Two-electron density-matrix bounds for singlet PdS, (16e, 10o)

The bond length is set to 2.14 Å. H is the Coulomb Hamiltonian of 16 electrons in the 10 natural orbitals of a ¹A₁ CASSCF/def2-SVP (core potential on Pd) solution, with 9 inner orbitals (5 a₁, 2 b₁, 2 b₂) kept full. This finite model is defined by its integrals in double precision, and its lower bounds say nothing about the continuum.

Orbitals (C2v labels; main atomic weights):
1 (a₁): Pd 4d
2 (a₂): Pd 4dδ
3 (a₁): on S; S 3s 82%, Pd 4d 13%
4 (a₁): σ on Pd; Pd 4d 80%, Pd 5s 8%
5 (b₁): π; Pd 4d 59%, S 3p 41%
6 (a₁): σ; S 3p 79%, Pd 4d 11%
7 (b₁): π*; S 3p 59%, Pd 4d 40%
8 (b₂): π; Pd 4d 59%, S 3p 40%
9 (b₂): π*; S 3p 59%, Pd 4d 39%
10 (a₁): σ*; Pd 5s 52%, S 3p 11%, non-valence 32%

The determinant Φ with occupations |2222222200⟩ lies at −524.3163 hartree. E is H's lowest singlet eigenvalue, in millihartree (mEh) from there, and −E will be called the correlation energy. How closely does each positivity condition bound E, and what does it forbid?

Energy bounds are rounded outwards (lower ones down, upper ones up). The gaps and percentages that follow come from the printed numbers, and are rounded down where marked ≥.

⟨H⟩ is linear in the one- and two-electron density matrices (the moments), so its minimum under conditions that every state obeys is a lower bound, here certified in interval arithmetic. The minimizing moments are called the optimum. With annihilators a, occupations n = a†a and their total N, ⟨B†B⟩ ≥ 0 for any linear combination B of monomials aa (D), a†a† (Q) or a†a (G). For aaa (T1) or a†aa (T2), the three-electron terms cancel in ⟨B†B + BB†⟩ ≥ 0. The moments are spin-invariant, and obey the sum rules ⟨X(N − 16)⟩ = ⟨XS_z⟩ = 0 for X = 1 or a†a. So the 16 electrons form 36 singlet and 84 triplet pairs, and the 4 holes 3 and 3. The 755 distinct moments fill blocks of these sizes.
operators | A₁ | A₂ | B₁ | B₂
D, Q, spin 0 | 22 | 9 | 12 | 12
D, Q, spin 1 | 12 | 9 | 12 | 12
G, spin 0 | 34 | 18 | 24 | 24
G, spin 1 | 34 | 18 | 24 | 24
T1, spin 1/2 | 93 | 73 | 82 | 82
T1, spin 3/2 | 24 | 32 | 32 | 32
T2, spin 1/2 | 284 | 220 | 248 | 248
T2, spin 3/2 | 117 | 105 | 114 | 114

H couples Φ by V = 164 mEh to a function with occupations |2222222020⟩ that lies Δ = 265 above it, so those two alone reach about Δ/2 − √(V² + Δ²/4) = −78. Full CI (233 ¹A₁ functions) gives a state Ψ with the leading weights |2222222200⟩ 0.805, |2222222020⟩ 0.135, |2222220220⟩ 0.032, |2222212111⟩ 0.011, |2222202202⟩ 0.0035, |2222022220⟩ 0.0033 and occupations 1.999, 1.999, 1.998, 1.994, 1.992, 1.976, 1.934, 1.712, 0.365, 0.031. Another singlet lies only about 7.2 mEh higher, so an optimum may resemble a mixture of states more than Ψ. Ψ proves E ≤ −99.313 and is numerically exact, so a lower bound's gap to that is its own slack. Among cheaper upper bounds, CISD (48 functions) gives −95.1 and CISDT (133 functions) gives −96.7.

In the ladder, Pauli caps each spin orbital at one electron. An eigenvalue is the least value of a condition's mean square over B with coefficients of norm 1, and the last column has those below −10⁻⁵ of the next two conditions, at each optimum.
conditions | E ≥ | gap | gap over −E | seconds | eigenvalues
D | −20806 | 20706.687 | 20850% | 0.5 | Q −7.0, G −56
D+Pauli | −15914 | 15814.687 | 15924% | 0.5 | Q −1.0, G −14
DQ | −281.0 | 181.687 | 183% | 0.5 | G −0.49, T1 −0.24
DG | −202.1 | 102.787 | 103% | 0.8 | Q −0.45, T1 −0.43
DQG | −105.79 | 6.477 | 6.5% | 1.2 | T1 −0.0047, T2 −0.016
DQG+T1 | −105.23 | 5.917 | 6.0% | 2.7 | T2 −0.014
DQG+T2 | −99.874 | 0.561 | 0.56% | 18 | –
DQG+T1+T2 | −99.874 | 0.561 | 0.56% | 20 | –

D alone lets orbital 3 [on S] hold 7.37 electrons, and Pauli closes 24% of the D gap.

The D+Pauli optimum violates Q, for example on orbital 2 [Pd 4dδ]. For B = a†₂↑a†₂↓, B†B = (1−n₂↑)(1−n₂↓) = 1 − n₂↑ − n₂↓ + n₂↑n₂↓ has the rounded mean 0.000 in Ψ, but −0.999 in that optimum. In all, Q closes 99% of the D+Pauli gap. Imposing this inequality alone gives E ≥ −15872, or 0.3% of the gain from Q.

The DQ optimum violates G, for example on orbital 10 [σ*]. For B = a†₁₀↑a₁₀↓, B†B = (1−n₁₀↑)n₁₀↓ = n₁₀↓ − n₁₀↑n₁₀↓ has the mean 0.007 in Ψ, but −0.094 in that optimum. In all, G closes 96% of the DQ gap. Imposing this inequality alone gives E ≥ −280.0, or 0.6% of the gain from G.

The DG optimum violates Q, for example on orbitals 5 [π] and 7 [π*]. Take B₁ = a†₇↑a†₇↓ and B₂ = a†₅↑a†₅↓.
rounded mean of | Ψ | DG
B₁†B₁ = (1−n₇↑)(1−n₇↓) = 1 − n₇↑ − n₇↓ + n₇↑n₇↓ | 0.033 | 0.045
B₂†B₂ = (1−n₅↑)(1−n₅↓) = 1 − n₅↑ − n₅↓ + n₅↑n₅↓ | 0.003 | 0.032
B₁†B₂ = a₇↓a₇↑a†₅↑a†₅↓ = a†₅↑a†₅↓a₇↓a₇↑ | −0.010 | −0.154
For B = B₁ + B₂, the last column gives ⟨B†B⟩ = 0.045 + 0.032 − 2×0.154 = −0.231, against 0.016 in Ψ. In all, Q closes 94% of the DG gap. Imposing this 2×2 block alone gives E ≥ −198.9, or 3.3% of the gain from Q. All of Q on these 2 orbitals gives E ≥ −193.6, or 8.8% of that gain.

The DQG optimum violates T1, for example on orbitals 4 [σ on Pd], 6 [σ] and 10 [σ*]. Take B₁ = a₁₀↑a₄↓a₄↑ and B₂ = a₁₀↑a₆↓a₆↑ (braces are anticommutators).
rounded mean of | Ψ | DQG
{B₁†, B₁} = n₄↑n₄↓n₁₀↑ + (1−n₄↑)(1−n₄↓)(1−n₁₀↑) = 1 − n₄↑ − n₄↓ − n₁₀↑ + n₄↑n₄↓ + n₄↑n₁₀↑ + n₄↓n₁₀↑ | 0.0130 | 0.0127
{B₂†, B₂} = n₆↑n₆↓n₁₀↑ + (1−n₆↑)(1−n₆↓)(1−n₁₀↑) | 0.0034 | 0.0007
{B₁†, B₂} = [n₁₀↑ + (1−n₁₀↑)]a†₄↑a†₄↓a₆↓a₆↑ = a†₄↑a†₄↓a₆↓a₆↑ | 0.0026 | 0.0057
In the last column the cross term's size exceeds the Cauchy–Schwarz limit √(0.0127×0.0007) = 0.0030. For B = B₁ − 2B₂, ⟨B†B + BB†⟩ = 0.0127 + 4×0.0007 − 4×0.0057 = −0.0073, against 0.0162 in Ψ. In all, T1 closes 8.6% of the DQG gap. Imposing this 2×2 block alone gives E ≥ −105.75, or 7.1% of the gain from T1. All of T1 on these 3 orbitals gives E ≥ −105.62, or 30% of that gain.

The DQG optimum violates T2, for example on orbitals 6 [σ], 8 [π] and 10 [σ*]. Take B₁ = a†₈↓a₈↑a₆↑ and B₂ = a†₁₀↓a₁₀↑a₆↑.
rounded mean of | Ψ | DQG
{B₁†, B₁} = n₆↑n₈↑(1−n₈↓) + (1−n₆↑)(1−n₈↑)n₈↓ = n₈↓ + n₆↑n₈↑ − n₆↑n₈↓ − n₈↑n₈↓ | 0.0037 | 0.0028
{B₂†, B₂} = n₆↑n₁₀↑(1−n₁₀↓) + (1−n₆↑)(1−n₁₀↑)n₁₀↓ | 0.0024 | −0.0002
{B₁†, B₂} = [n₆↑ + (1−n₆↑)]a†₈↑a†₁₀↓a₁₀↑a₈↓ = a†₈↑a†₁₀↓a₁₀↑a₈↓ | 0.0015 | 0.0034
The last column's −0.0002 for B₂ is already impossible, and the cross term makes it worse. For B = B₁ − B₂, ⟨B†B + BB†⟩ = 0.0028 − 0.0002 − 2×0.0034 = −0.0042, against 0.0031 in Ψ. In all, T2 closes 91% of the DQG gap. Imposing this 2×2 block alone gives E ≥ −105.67, or 2.0% of the gain from T2. All of T2 on these 3 orbitals gives E ≥ −105.64, or 2.5% of that gain.

T2 closes 91% of the DQG+T1 gap. Its eigenvalue −0.014 at that optimum belongs to B = 0.71 a†₈↓a₉↓a₈↑ − 0.39 n₈↑a₉↑ + 0.32 n₈↓a₉↑ − 0.19 n₉↓a₉↑ + 0.19 a†₆↓a₁₀↓a₈↑ + …

The optima's moments, here and above, are uncertified. In this selection, n with no arrow counts both spins, and S is an orbital's spin.
rounded mean of | Ψ | DQG+T1+T2 | DQG+T1 | DQG | DQ
n₁ | 1.999 | 1.999 | 1.998 | 1.999 | 1.997
n₂ | 1.999 | 1.999 | 1.994 | 1.996 | 1.877
n₃ | 1.998 | 1.998 | 1.995 | 1.995 | 1.983
n₄ | 1.994 | 1.988 | 1.948 | 1.942 | 1.872
n₅ | 1.992 | 1.990 | 1.990 | 1.992 | 1.884
n₆ | 1.976 | 1.973 | 1.957 | 1.954 | 1.690
n₇ | 1.934 | 1.922 | 1.930 | 1.941 | 1.668
n₈ | 1.712 | 1.715 | 1.718 | 1.715 | 1.664
n₉ | 0.365 | 0.383 | 0.425 | 0.420 | 0.925
n₁₀ | 0.031 | 0.034 | 0.045 | 0.045 | 0.439
a†₉↑a†₉↓a₈↓a₈↑ | −0.333 | −0.327 | −0.316 | −0.317 | −0.210
a†₉↑a†₉↓a₇↓a₇↑ | −0.163 | −0.170 | −0.152 | −0.142 | −0.058
a†₁₀↑a†₁₀↓a₆↓a₆↑ | −0.071 | −0.072 | −0.089 | −0.092 | −0.324
S₈·S₉ | −0.008 | −0.007 | −0.003 | −0.002 | −0.001
S₆·S₁₀ | −0.007 | −0.007 | −0.011 | −0.010 | −0.016

So −99.874 ≤ E ≤ −99.313. CISD provably holds at least 95.1/105.79 ≥ 89.8% of the correlation energy by DQG, and 95.1/99.874 ≥ 95.2% by DQG+T1+T2.